Weighted clusters for the spin-1/2 Heisenberg model on a partly triangle-decorated ruby lattice, J = (0.5, 1, 0.3)

Spins 1/2 sit on the infinite ruby lattice with an extra site joined to both ends of each bond of one kind. Its 2D cell has twelve sites (A1 to A6, B1 to B6), and A6(0,1) is A6 shifted by (0,1) cells. Each cell's 24 bonds form three symmetry classes:
class 1, J₁ = 0.5: A1–A2, A1–A4, A2–A4, A3–A5, A3–A6, A5–A6 (original bonds, making triangles)
class 2, J₂ = 1: A1–B3, A1–B6, A2–B3, A2–B5, A3–B1, A3–B2, A4–B5, A4–B6, A5–B1, A5–B4, A6–B2, A6–B4 (making hexagons)
class 3, J₃ = 0.3: A1–A3, A1–A6(0,1), A2–A5, A2–A6(1,0), A3–A4(−1,0), A4–A5(0,1) (original bonds, making hexagons)
H = Σ J Sᵢ·Sⱼ counts each bond once, with ħ = 1. Bound the ground-state energy per site, e.

Bounds are rounded outwards (lower ones down, upper ones up), and a tiny safety margin can shift even round values. Gaps and percentages come from the printed numbers.

Let c₁, c₂, c₃ be the means of ⟨S·S⟩ over each class. Then e = 0.25 c₁ + c₂ + 0.15 c₃. Adding angular momenta shows 2c₂ ≥ −1 on a two-arm star (A1, B3, B6), 2c₂ + c₃ ≥ −5/4 on a three-arm star (A1, A3, B3, B6) and c₁ + 2c₂ ≥ −3/4 on a triangle (A1, A2, B3). Multiplying by 0.1, 0.15 and 0.25 and summing gives e ≥ −0.4750.

Any state bounds e from above. These repeat a unit along the given cell vectors, perhaps with commuting or disjoint gates on top, so that interval arithmetic can evaluate them on the infinite lattice.
optimized unit | repeated by | e ≤
twelve unentangled spins | (1,0) (0,1) | −0.225 + 10⁻⁶
twelve spins with 24 commuting gates exp(−iθSᶻSᶻ), one a bond, in local axes | (1,0) (0,1) | −0.3821
one 12-site cluster | (1,0) (0,1) | −0.4194
one 12-site cluster joined by two 4-site gates | (1,0) (0,1) | −0.4200

For Anderson's cluster bound, spread one cell's total couplings, 3 for c₁, 12 for c₂ and 1.8 for c₃, over the matching terms in a cluster, to make an operator W. Averaged over its symmetry copies, ⟨W⟩ = 12e in the ground state, so e ≥ λ/12 for its lowest eigenvalue λ. The weights can be tuned, and other terms added with weights that cancel over equivalent places, since neither changes that average. These are six of 49 clusters tried with tuned weights, each the best trade-off of bound and simplicity in its size range, except V, picked as a weaker contrast:
I, a class-2 bond with four of its five neighbours: A1, B3, A2, A4, B6, A3
II, A1 with its six neighbours and one further site: A1, A2, A4, B5, B3, B6, A3, A6(0,1)
III, A1 with its six neighbours and four further sites: A1, A2, A4, B5, B3, B6, A3, A6(0,1), A3(1,0), A6(1,0), B2(1,0)
IV, a class-1 triangle with its nine neighbours: A1, A2, A4, B3, B5, B6, A3, A5, A3(1,0), A5(0,1), A6(1,0), A6(0,1)
V, a square with eight of its twelve neighbours: A1, A2, A5, A3, A4, A6, B1, B3, B2, B4, B5, B6
VI, a square with its twelve neighbours: A1, A2, A5, A3, A4, A6, B1, B3, B2, B4, B5, B6, A4(−1,0), A4(0,−1), A6(1,0), A6(0,1)

The table has certified lower bounds on e, with the number of free weights in brackets. The gap is from a row's best bound to the best trial state's energy, relative to that energy's magnitude, 0.4200.
cluster | sites | bonds by class | equal weights | tuned weights | added pair terms | added four-site terms | gap | seconds
I | 6 | 3+4+1 | −0.5239 | −0.4501 (5) | −0.4501 (6) | −0.4501 (13) | 7.2% | 0.1
II | 8 | 3+6+2 | −0.4403 | −0.4313 (3) | −0.4300 (5) | −0.4300 (20) | 2.4% | 0.2
III | 11 | 4+8+4 | −0.4372 | −0.4291 (6) | −0.4278 (14) | −0.4274 (116) | 1.8% | 41
IV | 12 | 6+6+6 | −0.5374 | −0.4273 (1) | none free | none free | 1.7% | 0.5
V | 12 | 6+12+2 | −0.4377 | −0.4321 (3) | −0.4316 (5) | −0.4315 (20) | 2.7% | 0.7
VI | 16 | 6+12+6 | −0.4304 | −0.4259 (4) | −0.4253 (11) | not run | 1.3% | 25
On VI, tuned weights close 43% of the gap from −0.4304 and added pair terms 5.8%. The 11 sites of III beat the 12 of V by 0.0041.

Number the sites of IV from 1 to 12. Each row's terms share its weight evenly.
for | terms | equal weight | mean in a ground state of that W | tuned weight
c₁ | 1–2, 1–3, 2–3 | 1.5 | 0.196 | 2.914
c₁ | 7–8, 9–11, 10–12 | 1.5 | −0.748 | 0.086
c₂ | 1–4, 1–6, 2–4, 2–5, 3–5, 3–6 | 12 | −0.465 | 12
c₃ | 1–7, 1–12, 2–8, 2–11, 3–9, 3–10 | 1.8 | −0.025 | 1.8
Equal weights let c₁ be −0.748 on 7–8 but 0.196 on the equivalent 1–2. Tuning gives these two terms the weights 0.029 and 0.97, and both means become 0.181 in a mixture of the tuned W's lowest states. For total Sᶻ = 0, 1, 2, 3, 4, W's lowest levels are −5.1277, −5.1276, −5.1276, −5.1276, −3.6153, and no other sector goes below the least of them. With these rounded weights, interval Cholesky factorization proves W ≥ −5.1277, so e ≥ −0.4274. The table's −0.4273 comes from a separate certificate, with the weights tuned to seven decimals.

The best lower bound is the table's entry for VI with added pair terms, whose certificate isn't printed. So −0.4253 ≤ e ≤ −0.4200, which is 0.1950 to 0.2003 below the unentangled state's −0.225. Diagonalizing 12 sites with periods (1,0) (0,1) gives an uncertified −0.4275, which the lower bound rules out for the infinite lattice.
uncertified mean | optimum of cluster VI | best trial state | difference × coefficient in e
c₁ | 0.1822 | 0.1846 | 0.0006
c₂ | −0.4541 | −0.4610 | −0.0069
c₃ | −0.1119 | −0.0349 | 0.0116
The last column adds up to 0.0053, which is cluster VI's gap.

Retuning cluster IV, without added terms, at other values of J₁ gives these bounds, beside its uncertified means:
J₁ | e ≥ | c₁ | c₂ | c₃
−0.1 | −0.4866 | 0.21 | −0.46 | −0.12
0.1 | −0.4660 | 0.20 | −0.46 | −0.12
0.3 | −0.4461 | 0.19 | −0.46 | −0.12
0.7 | −0.4101 | 0.16 | −0.45 | −0.14
0.9 | −0.3950 | 0.13 | −0.43 | −0.16
1.3 | −0.4206 | −0.24 | −0.25 | −0.11
Used as a trial state at another J₁, the original ground state has energy e + (0.5 c₁)(J₁ − 0.5), which can't be below that row's bound. Since e ≤ −0.4200, J₁ = 0.9 gives c₁ ≥ (−0.3950 + 0.4200)/0.2 ≥ 0.125 and J₁ = −0.1 gives c₁ ≤ (−0.4866 + 0.4200)/(−0.3) ≤ 0.222.